Exactly solvable pieces for the spin-3/2 Heisenberg model on the hyperhoneycomb lattice, J = (3/4, 1)

Spins 3/2 sit on the infinite hyperhoneycomb lattice (the three-coordinated net (10,3)-b). Its 3D cell has four sites (A1 to A4), and A2(0,1,0) is A2 shifted by (0,1,0) cells. Each cell's six bonds form two symmetry classes:
class 1, J₁ = 3/4: A1–A4, A2–A3 (making dimers)
class 2, J₂ = 1: A1–A2, A1–A2(0,1,0), A3–A4(0,0,−1), A3–A4(1,0,−1) (making chains)
H = Σ J Sᵢ·Sⱼ counts each bond once, with ħ = 1. Bound the ground-state energy per site, e.

Decimal bounds are rounded outwards (lower ones down, upper ones up). Gaps and percentages come from the printed numbers.

Let cₖ be the mean of ⟨S·S⟩ over class k. The classes have 1/2 and 1 bonds per site, so e = (3/8)c₁ + c₂. An operator inequality on a small piece, averaged over its symmetry copies, constrains c₁ and c₂ in any state. Minimizing e under such constraints gives a lower bound. A piece's sites are numbered as listed, and a sum of spins shares its letter with its quantum number.

Single bonds allow −15/4 ≤ c₁, c₂ ≤ 9/4, so e ≥ −165/32, with the optimum c = (−15/4, −15/4).

Stars.
(a) On the two-arm star {A1, A2, A2(0,1,0)}, K = S₂+S₃ and T = S₁+K give S₁·K = (1/2)T(T+1) − (1/2)K(K+1) − 15/8, with minimum −6 at (K, T) = (3, 3/2) (next −9/2 at (2, 1/2), then −7/2 at (3, 5/2)). Its two bonds of class 2 give 2c₂ ≥ −6, which the last optimum's −15/2 violates.
(b) On the three-arm star {A1, A2, A4, A2(0,1,0)}, K = S₂+S₃+S₄ and T = S₁+K give S₁·K = (1/2)T(T+1) − (1/2)K(K+1) − 15/8, with minimum −33/4 at (K, T) = (9/2, 3) (next −27/4 at (7/2, 2), then −21/4 at (5/2, 1)). Its bonds 1–3 (class 1) and 1–2, 1–4 (class 2) give c₁ + 2c₂ ≥ −33/4, which the last optimum's −45/4 violates.
By (a) and (b), e = (1/8)(2c₂) + (3/8)(c₁ + 2c₂) ≥ −3/4 − 99/32 = −123/32, now at c = (−9/4, −3).

Trial states give upper bounds.
Put A2 and A4 down and A1 and A3 up in every cell. Then 2 of 2 and 4 of 4 bonds are antiparallel, so c = (−9/4, −9/4) and e ≤ −99/32 = −3.09375.
On each antiparallel bond, with i up and j down, now apply exp(−2iθ SˣᵢSʸⱼ), and write s = sin θ, u = cos θ. These gates commute, and a partner of spin S shortens a site's mean spin by u^(2S). Summing 2S over a site's partners gives m = 9. With g = uᵐ⁻¹, a gated bond's ⟨S·S⟩ is multiplied by gᵢgⱼ + s(gᵢ + gⱼ):
  c₁ = −(9/4)u¹⁶ − (9/2)su⁸
  c₂ = −(9/4)u¹⁶ − (9/2)su⁸
At s = 0.12, c ≈ (−2.51306, −2.51306) and e ≤ −3.4554.

Each row keeps the pieces above it, except in the last column. Gaps run from the exact fractions above to the −3.4554 of the gated state, relative to its magnitude.
pieces added | inequalities kept for these pieces (the strongest for each left side) | e ≥ | gap | e ≥ from these and single bonds
single bonds | 4 | −5.1563 | 49% | −5.1563
stars | 3 | −3.8438 | 11% | −3.8438
Of the inequalities kept in all rows together, one isn't printed above, as no bound in the table needs it.

So −3.8438 ≤ e ≤ −3.4554. The gated state leaves slack 0.9739 in (a) and 0.7108 in (b). Multiplied by 1/8 and 3/8, that is 31% and 69% of the gap of 0.3884. With e ≤ −3.4554, the inequalities above force c₁ ≤ −1.214; −3.000 ≤ c₂ ≤ −2.049.

Varying J₁ alone needs no new inequality. The bound is then a broken line:
J₁ | optimal c | e ≥
0 to 1 | (−9/4, −3) | −3 − (9/8)J₁
1 to 2 | (−15/4, −9/4) | −9/4 − (15/8)J₁